CH₃ torsion in trifluoro(methyl)silane: the A–E splitting

The CH₃ group of trifluoro(methyl)silane (SMILES C[Si](F)(F)F) turns about its C–Si bond. In cm⁻¹, on 2π-periodic functions,

H = −5.38 d²/dφ² + V, V = 418(1 − cos 3φ)/2.

V was fitted to MP2/def2-TZVP energies along a relaxed scan, and F = 5.38 comes from the reduced moment of inertia; the rounded numbers define H.

H mixes the waves exp(imφ) only within a class of m modulo 3. Let E_A and E_E be the lowest levels for m ≡ 0 and m ≡ 1, and bound δ = E_E − E_A. All claims are about this model, not about experiment.

Bounds, including derived ones, are rounded outwards (lower ones down, upper ones up). Widths, ratios and the difference of two Ritz values come from the printed numbers.

With c = cos 3φ, V = 209 − 209c ≥ 0. The positive function exp(bc) has local energy Hψ/ψ = V + 48.42(bc − b²(1 − c²)). At b = 1.34 that is 122.057 − 144.1172c + 86.94295c², least at c = 0.829, so by Barta's inequality both levels are at least 62.33.

In plane waves the diagonal is 5.38m² + 209, and m is coupled to m ± 3 by −104.5. For E_E keep the 5 waves m = −5, −2, 1, 4, 7, whose diagonal entries are 343.5, 230.52, 214.38, 295.08, 472.62. The lowest eigenvector of this block is about (0.224, 0.588, 0.683, 0.359, 0.093), and gives E_E ≤ 69.38.

Since V ≥ 0 and E_E ≤ 69.4, on the omitted waves H − E_E is at least the diagonal matrix 5.38m² − 69.4, which is 274.92 at m = −8 and 468.6 at m = 10, and larger beyond. Eliminating them (a Schur complement) therefore takes at most Σₘ H_am H_mb/(5.38m² − 69.4) from the block, as a matrix in a and b. The corners lose 104.5²/274.92 = 39.722 at m = −5 and 104.5²/468.6 = 23.304 at m = 7. With 66.83 subtracted from its diagonal, the lowered block has the positive pivots 236.9, 117.6, 54.69, 28.59, 0.47. So E_E ≥ 66.83.

Keeping more waves of least |m| in each class gives:

waves | E_A | E_E | δ | width/final δ | time
1 | ≤ 209.0 | ≤ 214.4 | no bound | – | 1 ms
3 | [33, 84] | [−46, 87] | [−130, 54] | 22000 | 8 ms
5 | [67.41, 68.86] | [66.83, 69.38] | [−2.1, 2.0] | 480 | 20 ms
7 | [67.945, 67.972] | [67.945, 68.003] | [−0.027, 0.058] | 10 | 30 ms
9 | [67.95165, 67.95187] | [67.96004, 67.96065] | [0.00817, 0.00900] | 0.098 | 50 ms
11 | [67.95168596, 67.95168685] | [67.9601497, 67.9601528] | [0.0084628, 0.0084669] | 0.00048 | 70 ms
13 | [67.951686063, 67.951686066] | [67.960150092, 67.960150101] | [0.008464026, 0.008464038] | 1.4×10⁻⁶ | 90 ms

With 1 wave the omitted floor, 48.42 at |m| = 3, is not above the rounded upper bound 209, so E_A has no Schur bound. Barta's bound misses E_A by 5.6, or 660 times δ, and the Schur bound overtakes it with 5 waves. The two levels' brackets separate with 9 waves. The difference of two Ritz values is no bound: with 7 waves it is 0.031. For trifluoro(methyl)silane the splitting is 253.74 to 253.75 MHz, 0.00157 of the free rotor's value 5.38 cm⁻¹.

Changing one thing at a time:

change | waves | E_A | δ | lower end/0.008464026
CD₃ (F = 2.76) | 17 | [49.343, 49.344] | [6.980×10⁻⁵, 6.981×10⁻⁵] | 0.00825
CT₃ (F = 1.89) | 19 | [41.068, 41.069] | [2.098×10⁻⁶, 2.099×10⁻⁶] | 0.000248
coefficient 418 lowered to 360 | 11 | [62.812, 62.813] | [0.01750, 0.01751] | 2.07
coefficient 418 raised to 480 | 13 | [73.059, 73.060] | [0.004071, 0.004072] | 0.481

Here H is Mathieu's operator with q = 418/48.42 ≈ 8.63280. The deep-well formula 290.52·√(2/π)·q^(3/4)·exp(−4√q) gives 0.009186, which is 1.09 times the certified 0.008464026.

Gaps and ratios use the printed bounds unless stated. Intermediate decimals and uncertified values are each rounded from full precision. The final splitting is the row with 13 waves.